Consistent marginals for the spin-½ Heisenberg trimerized chain

Each cell n ∈ ℤ has spins aₙ, bₙ and cₙ of length ½ (ħ = 1), and

H = Σₙ [aₙ·bₙ + bₙ·cₙ − 2 cₙ·aₙ₊₁].

Bound the ground-state energy per cell, e, by requiring a cluster's density matrix to look translation invariant.

Gaps and percentages come from the printed, rounded numbers, unless stated otherwise.

On the consecutive sites b₁, c₁, a₂, b₂, c₂, a₃ (written b₁…a₃), sharing each term equally among its copies gives

K = a₂·b₂ + (1/2) (b₁·c₁ + b₂·c₂) − c₁·a₂ − c₂·a₃,

whose translates add up to H. The sectors of K begin at −1.068 for total spin 0 (5 multiplets), −1.5182 for 1 (9), −1.085 for 2 (5) and 0 for 3 (1). So e ≥ −1.519 (bounds are verified and rounded outwards). Averaged over translations, the true state has the same reduced density matrix (marginal) on b₁c₁a₂ and b₂c₂a₃, and minimizing ⟨K⟩ under that condition raises the bound to −1.370. To see what matters, each row below requires one more operator to have the same mean on all its copies in the cluster. Each was picked for its gain and simplicity, from up to 13 tried at that step.

operator | copies' means in the previous optimal density matrix | e ≥ | part of the full gain so far | lost if only this row is dropped (from unrounded values)
bₙ·cₙ | −0.70, −0.23 | −1.3944 | 84% | 35%
bₙ·aₙ₊₁ | −0.32, −0.21 | −1.387 | 89% | 17%
cₙ·aₙ₊₁ | 0.207, 0.230 | −1.370 | 100% | 11%

The multipliers of these conditions add terms that cancel between translates. Rounded, they give the certificate

K′ = a₂·b₂ + 0.3 b₁·c₁ + 0.7 b₂·c₂ − 2.2 c₁·a₂ + 0.2 c₂·a₃ − 0.4 b₁·a₂ + 0.4 b₂·a₃.

The sectors of K′ begin at −1.376 for total spin 0, −1.371 for 1, −1.363 for 2 and 0 for 3. So e ≥ −1.376. The last row's −1.370 uses the multipliers before rounding, in a separate certificate.

On a₁…a₃, equal shares give −1.3945, and equal marginals on a₁…a₂ and a₂…a₃ give −1.3621.

operator | copies' means in the previous optimal density matrix | e ≥ | part of the full gain so far | lost if only this row is dropped (from unrounded values)
aₙ·aₙ₊₁ | 0.162, 0.226 | −1.3851 | 29% | 6%
aₙ·cₙ | 0.244, 0.231 | −1.3820 | 39% | 0.2%
aₙ·bₙ | −0.56, −0.48 | −1.3787 | 49% | 16%
(aₙ·bₙ)(cₙ·aₙ₊₁) | −0.119, −0.130 | −1.3755 | 59% | under 0.1%
bₙ·cₙ | −0.472, −0.427 | −1.3674 | 84% | 11%
bₙ·aₙ₊₁ | −0.254, −0.221 | −1.3639 | 94% | 14%
cₙ·aₙ₊₁ | 0.215, 0.220 | −1.3622 | 99.7% | 5%

Rounded, the multipliers of these conditions give

K″ = 0.035 a₁·b₁ + 0.965 a₂·b₂ + 0.22 b₁·c₁ + 0.78 b₂·c₂ − 1.765 c₁·a₂ − 0.235 c₂·a₃ − 0.32 a₁·a₂ + 0.32 a₂·a₃ + 0.195 a₁·c₁ − 0.195 a₂·c₂ + 0.035 (a₁·b₁)(c₁·a₂) − 0.035 (a₂·b₂)(c₂·a₃) − 0.36 b₁·a₂ + 0.36 b₂·a₃.

The sectors of K″ begin at −1.353 for total spin ½, −1.36263 for 3/2, −1.36212 for 5/2 and 0 for 7/2. So e ≥ −1.3627. The last row's −1.3622 uses the multipliers before rounding, and the full −1.3621 uses all the conditions, in separate certificates.

Matrix-product states of bond dimension χ give e ≤ −1.325 (χ = 2), −1.35675 (χ = 4) and −1.35682 (χ = 8 to 32). The best product state found has −1.00000, so the correlation energy is about 0.35682. The table's three lower bounds impose no condition, equal means for the terms of H, and equal marginals. The gap from the third to −1.35682 is given relative to the correlation energy.

best cluster tried of each length | states | no condition | terms of H | marginals | gap | time
a₁…a₂ | 16 | −1.433 | −1.433 | −1.433 | 21% | 0.4 s
c₁…a₃ | 32 | −1.396 | −1.396 | −1.396 | 11% | 0.03 s
b₁…a₃ | 64 | −1.519 | −1.3942 | −1.370 | 3.7% | 0.03 s
a₁…a₃ | 128 | −1.3945 | −1.381 | −1.3621 | 1.5% | 0.1 s
a₁…b₃ | 256 | −1.432 | −1.380 | −1.3596 | 0.78% | 0.1 s
a₁…c₃ | 512 | −1.393 | −1.371 | −1.3582 | 0.39% | 0.2 s
a₁…a₄ | 1024 | −1.382 | −1.369 | −1.35721 | 0.11% | 0.5 s
c₁…a₅ | 2048 | −1.375 | −1.3671 | −1.35713 | 0.087% | 2 s
a₁…c₄ | 4096 | −1.382 | −1.3646 | −1.35704 | 0.062% | 9 s

Hence −1.35704 ≤ e ≤ −1.35682. The lower bound comes from the marginals on a₁…c₄, by a separate certificate that is not printed. On a₁…c₄, operators outside H close 97% of the gap left at −1.3646.

uncertified mean | optimum on 6 spins | on 12 | trial state
aₙ·bₙ | −0.472 | −0.464 | −0.464
bₙ·cₙ | −0.461 | −0.464 | −0.464
cₙ·aₙ₊₁ | 0.218 | 0.214 | 0.214
bₙ·aₙ₊₁ | −0.227 | −0.217 | −0.216

With coefficient g on O = cₙ·aₙ₊₁, equal marginals within a₁…a₄ and freshly optimized trial states with χ ≤ 16 give:

g | e ≥ | e ≤ | product state | gap | ⟨O⟩ at the optimum | in the trial state
−0.5 | −1.068419 | −1.068396 | −0.625000 | 0.0052% | 0.158 | 0.158
−1 | −1.15500 | −1.15488 | −0.75000 | 0.030% | 0.186 | 0.186
−2 | −1.35721 | −1.35682 | −1.00000 | 0.11% | 0.215 | 0.214
−3 | −1.57920 | −1.57858 | −1.25000 | 0.19% | 0.228 | 0.228
−4 | −1.81100 | −1.81021 | −1.50000 | 0.25% | 0.235 | 0.235